A lower bound worked in full for dicyanoacetylene (C₄N₂), (4e, 4o)

The model geometry is linear, with these bond lengths in Å: C1–N1, C4–N2 1.15; C1–C2, C3–C4 1.36; C2–C3 1.22. H is the Coulomb Hamiltonian of 4 electrons in the 4 natural orbitals of a ¹Ag CASSCF/cc-pVDZ solution, with 17 inner orbitals (7 ag, 1 b₂g, 1 b₃g, 6 b₁u, 1 b₂u, 1 b₃u) kept full.

Orbitals (D2h labels; main atomic weights):
1 (b₂u), 2 (b₃u): π(C–N); N 2p 58%, C1/C4 2p 34%
3 (b₂g), 4 (b₃g): π*(C–N); N 2p 52%, C1/C4 2p 33%

With E_pq = Σ_σ a†_pσ a_qσ, and leaving out the constant energy of the nuclei and inner orbitals, H = Σ h_pq E_pq + ½ Σ (pq|rs)(E_pq E_rs − δ_qr E_ps). The integrals below, rounded to whole millihartrees (mEh), define this finite model, whose lower bounds say nothing about the continuum. Those not related to them by permutation symmetry are zero.
h₁₁ = −1368, h₂₂ = −1368, h₃₃ = −964, h₄₄ = −964
(11|11) = 314, (22|22) = 314, (33|33) = 330, (44|44) = 330, (11|22) = 293, (11|33) = 295, (11|44) = 313, (22|33) = 313, (22|44) = 295, (33|44) = 308
(12|12) = 11, (13|13) = 7, (14|14) = 85, (23|23) = 85, (24|24) = 7, (34|34) = 11
(12|34) = 9, (13|24) = 7, (14|23) = 71

Enclose its lowest singlet energy E by a trial state and a certificate short enough to check.

Energy bounds are rounded outwards (lower ones down, upper ones up), and floors on eigenvalues and the certificate's constant are rounded down. Gaps come from the printed energies.

The determinant Φ with occupations |2200⟩ has E₀ = 2h₁₁ + 2h₂₂ + (11|11) + (22|22) + 4(11|22) − 2(12|12) = −3694. These orthogonal functions have its spin:
E₃₂E₄₁Φ, with squared norm 4 and coupling to Φ −2(13|24) + 4(14|23) = 270
E₃₂²Φ/2, with coupling to Φ (23|23) = 85, lies −2h₂₂ + 2h₃₃ − (22|22) + (33|33) − 4(11|22) + 4(11|33) + 2(12|12) − 2(13|13) = 840 above it
E₄₁²Φ/2, with coupling to Φ (14|14) = 85
E₃₁²E₄₂²Φ/4, with coupling to Φ 0
On Φ and these, H − E₀ has the lower triangle [0; 270, 3996; 85, 266, 840; 85, 266, 0, 840; 0, 270, 85, 85, 1708]. The coefficients 1, −0.06, −0.08, −0.08, 0.02 give E ≤ −3694 − 29.864/1.0276 ≤ −3723.06. Full CI, which is numerically exact, gives E ≤ −3723.530, so the correlation energy E₀ − E is 29.530 mEh.

On 4 electrons, H is a sum over pairs of K = (h + h′)/3 + v, where h and h′ act on the pair's two electrons and v is their repulsion. A singlet has on average 3 singlet and 3 triplet pairs. Each costs at least K's lowest eigenvalue for its spin (the D condition). The normalized pair 11 has 2×(−1368)/3 + 314 = −598.0, and 12 has (−1368 − 1368)/3 + 293 ± 11. Here are K's blocks, as rounded lower triangles, each with a floor on its eigenvalues that was proved by exact elimination.
Singlet 11, 22, 33, 44: [−598.0; 11.0, −598.0; 7.0, 85.0, −312.7; 85.0, 7.0, 11.0, −312.7] ≥ −629.0
Singlet 12, 34: [−608.0; 78.0, −323.7] ≥ −628.0
Singlet 13, 24: [−475.3; 80.0, −475.3] ≥ −555.4
Singlet 14, 23: [−379.3; 16.0, −379.3] ≥ −395.4
Triplet 12, 34: [−630.0; −64.0, −345.7] ≥ −643.8
Triplet 13, 24: [−489.3; −62.0, −489.3] ≥ −551.4
Triplet 14, 23: [−549.3; 2.0, −549.3] ≥ −551.4
So E ≥ −3×629.0 − 3×643.8 = −3818.4, a gap of 321% of the correlation energy.

Holes give the Q condition. The full shell has the Fock elements F₁₁ = −1368 + 314 + 2×293 − 11 + 2×295 − 7 + 2×313 − 85 = 645, F₂₂ = −1368 + 314 + 2×293 − 11 + 2×313 − 85 + 2×295 − 7 = 645, F₃₃ = −964 + 330 + 2×295 − 7 + 2×313 − 85 + 2×308 − 11 = 1095 and F₄₄ = −964 + 330 + 2×313 − 85 + 2×295 − 7 + 2×308 − 11 = 1095, and the energy tr(h + F) = −1184. Its 4 holes have −F for h and the same repulsion, and form 3 singlet and 3 triplet pairs.
Singlet 11, 22, 33, 44: [−116.0; 11.0, −116.0; 7.0, 85.0, −400.0; 85.0, 7.0, 11.0, −400.0] ≥ −431.1
Singlet 12, 34: [−126.0; 78.0, −411.0] ≥ −431.0
Singlet 13, 24: [−278.0; 80.0, −278.0] ≥ −358.0
Singlet 14, 23: [−182.0; 16.0, −182.0] ≥ −198.0
Triplet 12, 34: [−148.0; −64.0, −433.0] ≥ −446.8
Triplet 13, 24: [−292.0; −62.0, −292.0] ≥ −354.0
Triplet 14, 23: [−352.0; 2.0, −352.0] ≥ −354.0
So E ≥ −1184 − 3×431.1 − 3×446.8 = −3817.7, a gap of 319%.

Subtracting squares first does better. Let γ_pq = ⟨E_pq⟩ and Γ_pq,rs = Σ_στ ⟨a†_pσ a†_qτ a_sτ a_rσ⟩ = Γ_qp,sr = Γ_rs,pq in a real state, so that ⟨H⟩ = Σ h_pq γ_pq + ½ Σ (pr|qs) Γ_pq,rs. ‖B‖² is ⟨B†B⟩ summed over any spin components, P†_pq = a†_p↑a†_q↓ + a†_q↑a†_p↓ (one term if p = q), and σ_pq = a†_p σ a_q with Pauli's matrices.
s₁ = ‖E₁₄ + E₂₃ + 0.2E₃₂ + 0.2E₄₁‖² = 0.04γ₁₁ + 0.04γ₂₂ + γ₃₃ + γ₄₄ + 1.04Γ₁₄,₄₁ + 1.04Γ₂₃,₃₂ + 0.4Γ₁₁,₄₄ + 0.8Γ₁₂,₄₃ + 2.08Γ₁₃,₄₂ + 0.4Γ₂₂,₃₃
s₂ = ‖P†₁₁ + P†₂₂ + 0.09P†₃₃ + 0.09P†₄₄‖² = 2.0162 − γ₁₁ − γ₂₂ − 0.0081γ₃₃ − 0.0081γ₄₄ + 0.5Γ₁₁,₁₁ + 0.5Γ₂₂,₂₂ + 0.00405Γ₃₃,₃₃ + 0.00405Γ₄₄,₄₄ + Γ₁₁,₂₂ + 0.09Γ₁₁,₃₃ + 0.09Γ₁₁,₄₄ + 0.09Γ₂₂,₃₃ + 0.09Γ₂₂,₄₄ + 0.0081Γ₃₃,₄₄
s₃ = ‖E₁₂ + E₂₁ + 0.94E₃₄ + 0.94E₄₃‖² = γ₁₁ + γ₂₂ + 0.8836γ₃₃ + 0.8836γ₄₄ + 2Γ₁₂,₂₁ + 1.7672Γ₃₄,₄₃ + 2Γ₁₁,₂₂ + 3.76Γ₁₃,₂₄ + 3.76Γ₁₄,₂₃ + 1.7672Γ₃₃,₄₄
s₄ = ‖E₁₄ − E₂₃ + 0.03E₃₂ − 0.03E₄₁‖² = 0.0009γ₁₁ + 0.0009γ₂₂ + γ₃₃ + γ₄₄ + 1.0009Γ₁₄,₄₁ + 1.0009Γ₂₃,₃₂ − 0.06Γ₁₁,₄₄ + 0.12Γ₁₂,₄₃ − 2.0018Γ₁₃,₄₂ − 0.06Γ₂₂,₃₃
s₅ = ‖E₁₂ − E₂₁ + 0.93E₄₃ − 0.93E₃₄‖² = γ₁₁ + γ₂₂ + 0.8649γ₃₃ + 0.8649γ₄₄ + 2Γ₁₂,₂₁ + 1.7298Γ₃₄,₄₃ − 2Γ₁₁,₂₂ + 3.72Γ₁₃,₂₄ − 3.72Γ₁₄,₂₃ − 1.7298Γ₃₃,₄₄
s₆ = ‖P†₂₂ − P†₁₁ + 0.08P†₃₃ − 0.08P†₄₄‖² = 2.0128 − γ₁₁ − γ₂₂ − 0.0064γ₃₃ − 0.0064γ₄₄ + 0.5Γ₁₁,₁₁ + 0.5Γ₂₂,₂₂ + 0.0032Γ₃₃,₃₃ + 0.0032Γ₄₄,₄₄ − Γ₁₁,₂₂ − 0.08Γ₁₁,₃₃ + 0.08Γ₁₁,₄₄ + 0.08Γ₂₂,₃₃ − 0.08Γ₂₂,₄₄ − 0.0064Γ₃₃,₄₄
s₇ = ‖E₁₃ + E₂₄ − 0.03E₃₁ − 0.03E₄₂‖² = 0.0009γ₁₁ + 0.0009γ₂₂ + γ₃₃ + γ₄₄ + 1.0009Γ₁₃,₃₁ + 1.0009Γ₂₄,₄₂ − 0.06Γ₁₁,₃₃ − 0.12Γ₁₂,₃₄ + 2.0018Γ₁₄,₃₂ − 0.06Γ₂₂,₄₄
s₈ = ‖σ₁₄ + σ₂₃ − 0.1σ₃₂ − 0.1σ₄₁‖² = 0.03γ₁₁ + 0.03γ₂₂ + 3γ₃₃ + 3γ₄₄ − 2.02Γ₁₄,₁₄ − 1.01Γ₁₄,₄₁ − 2.02Γ₂₃,₂₃ − 1.01Γ₂₃,₃₂ + 0.6Γ₁₁,₄₄ + 0.8Γ₁₂,₃₄ + 0.4Γ₁₂,₄₃ − 4.04Γ₁₃,₂₄ − 2.02Γ₁₃,₄₂ + 0.6Γ₂₂,₃₃

In ⟨H⟩ − 153.5s₁ − 66.6s₂ − 3s₃ − 63s₄ − 28s₅ − 6s₆ − 58s₇ − 23.9s₈, these coefficients change:
constant: −2.0162×66.6 − 2.0128×6 ≥ −146.36
γ₁₁: −1368 − 0.04×153.5 + 66.6 − 3 − 0.0009×63 − 28 + 6 − 0.0009×58 − 0.03×23.9 ≈ −1333.37
γ₂₂: −1368 − 0.04×153.5 + 66.6 − 3 − 0.0009×63 − 28 + 6 − 0.0009×58 − 0.03×23.9 ≈ −1333.37
γ₃₃: −964 − 153.5 + 0.0081×66.6 − 0.8836×3 − 63 − 0.8649×28 + 0.0064×6 − 58 − 3×23.9 ≈ −1336.49
γ₄₄: −964 − 153.5 + 0.0081×66.6 − 0.8836×3 − 63 − 0.8649×28 + 0.0064×6 − 58 − 3×23.9 ≈ −1336.49
Γ₁₁,₁₁: 157 − 0.5×66.6 − 0.5×6 = 120.7
Γ₁₂,₂₁: 11 − 2×3 − 2×28 = −51
Γ₁₃,₃₁: 7 − 1.0009×58 ≈ −51.05
Γ₁₄,₁₄: 313 + 2.02×23.9 ≈ 361.28
Γ₁₄,₄₁: 85 − 1.04×153.5 − 1.0009×63 + 1.01×23.9 ≈ −113.56
Γ₂₂,₂₂: 157 − 0.5×66.6 − 0.5×6 = 120.7
Γ₂₃,₂₃: 313 + 2.02×23.9 ≈ 361.28
Γ₂₃,₃₂: 85 − 1.04×153.5 − 1.0009×63 + 1.01×23.9 ≈ −113.56
Γ₂₄,₄₂: 7 − 1.0009×58 ≈ −51.05
Γ₃₃,₃₃: 165 − 0.00405×66.6 − 0.0032×6 ≈ 164.71
Γ₃₄,₄₃: 11 − 1.7672×3 − 1.7298×28 ≈ −42.74
Γ₄₄,₄₄: 165 − 0.00405×66.6 − 0.0032×6 ≈ 164.71
Γ₁₁,₂₂: 11 − 66.6 − 2×3 + 2×28 + 6 = 0.4
Γ₁₁,₃₃: 7 − 0.09×66.6 + 0.08×6 + 0.06×58 ≈ 4.97
Γ₁₁,₄₄: 85 − 0.4×153.5 − 0.09×66.6 + 0.06×63 − 0.08×6 − 0.6×23.9 ≈ 6.57
Γ₁₂,₃₄: 14 + 0.12×58 − 0.8×23.9 = 1.84
Γ₁₂,₄₃: 142 − 0.8×153.5 − 0.12×63 − 0.4×23.9 = 2.08
Γ₁₃,₂₄: 18 − 3.76×3 − 3.72×28 + 4.04×23.9 ≈ −0.88
Γ₁₃,₄₂: 142 − 2.08×153.5 + 2.0018×63 + 2.02×23.9 ≈ −2.89
Γ₁₄,₂₃: 18 − 3.76×3 + 3.72×28 = 110.88
Γ₁₄,₃₂: 14 − 2.0018×58 ≈ −102.1
Γ₂₂,₃₃: 85 − 0.4×153.5 − 0.09×66.6 + 0.06×63 − 0.08×6 − 0.6×23.9 ≈ 6.57
Γ₂₂,₄₄: 7 − 0.09×66.6 + 0.08×6 + 0.06×58 ≈ 4.97
Γ₃₃,₄₄: 11 − 0.0081×66.6 − 1.7672×3 + 1.7298×28 + 0.0064×6 ≈ 53.63
Sharing each, unrounded, among its equal moments gives new integrals, and a new K.
Singlet 11, 22, 33, 44: [−647.51; 0.40, −647.51; 4.97, 6.57, −561.57; 6.57, 4.97, 53.63, −561.57] ≥ −648.07
Singlet 12, 34: [−646.91; 1.96, −625.73] ≥ −647.10
Singlet 13, 24: [−646.00; −1.89, −646.00] ≥ −647.90
Singlet 14, 23: [−642.23; 4.39, −642.23] ≥ −646.62
Triplet 12, 34: [−544.91; −0.12, −540.26] ≥ −544.92
Triplet 13, 24: [−543.90; 1.00, −543.90] ≥ −544.91
Triplet 14, 23: [−415.12; 106.49, −415.12] ≥ −521.61
So E ≥ −146.36 − 3×648.07 − 3×544.92 = −3725.33, a gap of 6.1%, and with the short trial state −3725.33 ≤ E ≤ −3723.06.

What each square buys, with the weights optimized afresh each time:
square | E ≥ with those up to it | E ≥ with all but it
s₁ | −3746.5 | −3802.2
s₂ | −3727.9 | −3743.0
s₃ | −3726.9 | −3725.3
s₄ | −3726.7 | −3726.6
s₅ | −3726.6 | −3726.1
s₆ | −3726.3 | −3724.3
s₇ | −3726.1 | −3726.2
s₈ | −3724.3 | −3726.1

A semidefinite program over all squares of aa, a†a† and a†a (DQG) certifies −3724.004 (a gap of 1.6%, in 0.04 s). Adding T1 and T2′, the sums of two squares of cubic operators whose three-electron terms cancel, gives −3723.652 (a gap of 0.41%, in 0.08 s).